Five strictly correlated electrons in a Gaussian cloud with a dome-shaped core

In continuous three-dimensional space, five electrons have a density ρ that is the sum of a part ∝ √(1 − r²/4) for r < 2, holding 1, and a part ∝ exp(−r²/9), holding 4. Pairs at distance d repel with w = 1/d. V is the least mean repulsion of any plan, a joint distribution of the 5 positions with density ρ.

Bounds on V are rounded outwards (lower ones down, upper ones up), and percentages come from the printed numbers unless stated otherwise.

A first bound uses only ∫r²ρ = 1·2 + 4·13.5 = 56. As Σ_{i<j} d² = 5Σ|r_i|² − |Σr_i|², the mean d² of the 10 pairs is at most (1/2)·56 = 28, and since w is falling and convex in d², V is at least 10 times w at that d²: V ≥ 1.88.

Upper bounds. The mean number N(r) within r is 1, 2, … at r = 1.56, 2.34, 3.26, 4.30. Cut ρ into 2000 thin shells of equal weight, deal them into 400 equally likely configurations, optimize each one's angles and rotate it at random. Placing electrons at N(r) = t, 1 + t, 2 + t, … for 0 < t < 1 gives V ≤ 2.26311, the zigzag t, 2 − t, 2 + t, 4 − t, 4 + t gives 2.23855, and annealing the deal gives 2.23539 (4 s).

Lower bounds. Suppose w ≥ g = u(r) + u(r′) + Σ_{l≤L} K_l(r, r′) P_l(cos θ) at all radii and mutual angles θ, where each kernel K_l is positive semidefinite. Summed over all pairs and self-pairs, its term is a sum of squared multipole moments, which average at least those of ρ (zero for l > 0). So V ≥ 4∫ρu + ½∬ρρK₀ − ½Σ∫ρK_l(r, r). A semidefinite program finds g in 18 radial splines, and interval arithmetic checks it everywhere, lowering it slightly where needed. Gaps to the best plan are relative to its repulsion:
L | unknowns | V ≥ | gap | time | g at r = r′ = 2.8
0 | 171 | 1.86576 | 17% | 6 s | 0.178
1 | 342 | 2.23267 | 0.12% | 7 s | 0.248 + 0.090 cos θ
2 | 513 | 2.23399 | 0.063% | 10 s | 0.256 + 0.101 cos θ + 0.013 P₂
3 | 684 | 2.23400 | 0.062% | 11 s | 0.256 + 0.101 cos θ + 0.013 P₂
4 | 855 | no gain | 0.062% | 14 s | 0.257 + 0.101 cos θ + 0.014 P₂
Terms of g under 0.0005 in size are left out.

So 2.23400 ≤ V ≤ 2.23539. What follows is uncertified. In the best plan, multipole fluctuations account for 3% of the unrounded gap (l = 1). The rest is any other l, w − g on the plan's pairs, and discretization.

The bound's derivative approximates the Kantorovich potential v = δV/δρ; a trap −v would balance the repulsion. The last three columns are averages over the best plan, for an electron at r and for the count within r:
r | N(r) | ρ | v − v(5.9) | r² × outward force | distance to nearest neighbour | count's variance
0.87 | 0.20 | 0.070 | 0.789 | 0.11 | 3.0 | 0.16
1.3 | 0.62 | 0.061 | 0.717 | 0.32 | 2.8 | 0.24
1.6 | 1.06 | 0.050 | 0.659 | 0.51 | 2.9 | 0.26
1.9 | 1.55 | 0.034 | 0.595 | 0.74 | 3.1 | 0.26
2.4 | 2.06 | 0.014 | 0.495 | 1.15 | 3.1 | 0.38
2.8 | 2.49 | 0.011 | 0.417 | 1.48 | 3.3 | 0.32
3.2 | 2.93 | 0.0085 | 0.345 | 1.79 | 3.5 | 0.16
3.7 | 3.46 | 0.0058 | 0.263 | 2.13 | 3.9 | 0.26
4.2 | 3.92 | 0.0037 | 0.189 | 2.42 | 4.1 | 0.15
4.9 | 4.40 | 0.0018 | 0.102 | 2.76 | 4.6 | 0.24
5.9 | 4.79 | 0.00056 | 0 | 3.11 | 5.5 | 0.16

How closely the rounded series for g follow w at r = r′ = 2.8:
θ | w | L = 1 | L = 2 | L = 3
15° | 1.368 | 0.335 | 0.365 | 0.365
30° | 0.690 | 0.326 | 0.352 | 0.352
45° | 0.467 | 0.312 | 0.331 | 0.331
60° | 0.357 | 0.293 | 0.305 | 0.305
75° | 0.293 | 0.271 | 0.277 | 0.277
90° | 0.253 | 0.248 | 0.250 | 0.250
105° | 0.225 | 0.225 | 0.225 | 0.225
120° | 0.206 | 0.203 | 0.204 | 0.204
150° | 0.185 | 0.170 | 0.177 | 0.177
180° | 0.179 | 0.158 | 0.168 | 0.168

Each program's dual is a relaxed pair distribution. In any plan 5 + 2⟨Σ_{i<j} P_l(cos θ)⟩ is a mean square, but these distributions need to keep it nonnegative only for l ≤ L:
l | L = 1 | L = 2 | L = 3 | plan
1 | 0.3 | 0.2 | 0.2 | 0.2
2 | −1.0 | 0.5 | 0.5 | 0.4
3 | 9 | 7 | 7 | 8
4 | 7 | 8 | 8 | 7
5 | 2.3 | 1.8 | 1.8 | 3
6 | 5 | 6 | 6 | 5

Some of the plan's configurations, as radii and angles from the outermost, with their repulsion before rounding:
4.9 at 0°, 3.3 at 121°, 3.1 at 116°, 2.4 at 103°, 0.69 at 39°: repulsion 2.24
4.7 at 0°, 4.2 at 137°, 2.8 at 109°, 2.0 at 95°, 1.0 at 68°: repulsion 2.25
5.0 at 0°, 3.9 at 136°, 2.9 at 113°, 1.7 at 87°, 1.2 at 71°: repulsion 2.24
4.9 at 0°, 3.6 at 126°, 3.4 at 122°, 1.5 at 81°, 1.4 at 78°: repulsion 2.24
5.9 at 0°, 3.7 at 149°, 2.6 at 107°, 1.6 at 78°, 1.5 at 73°: repulsion 2.22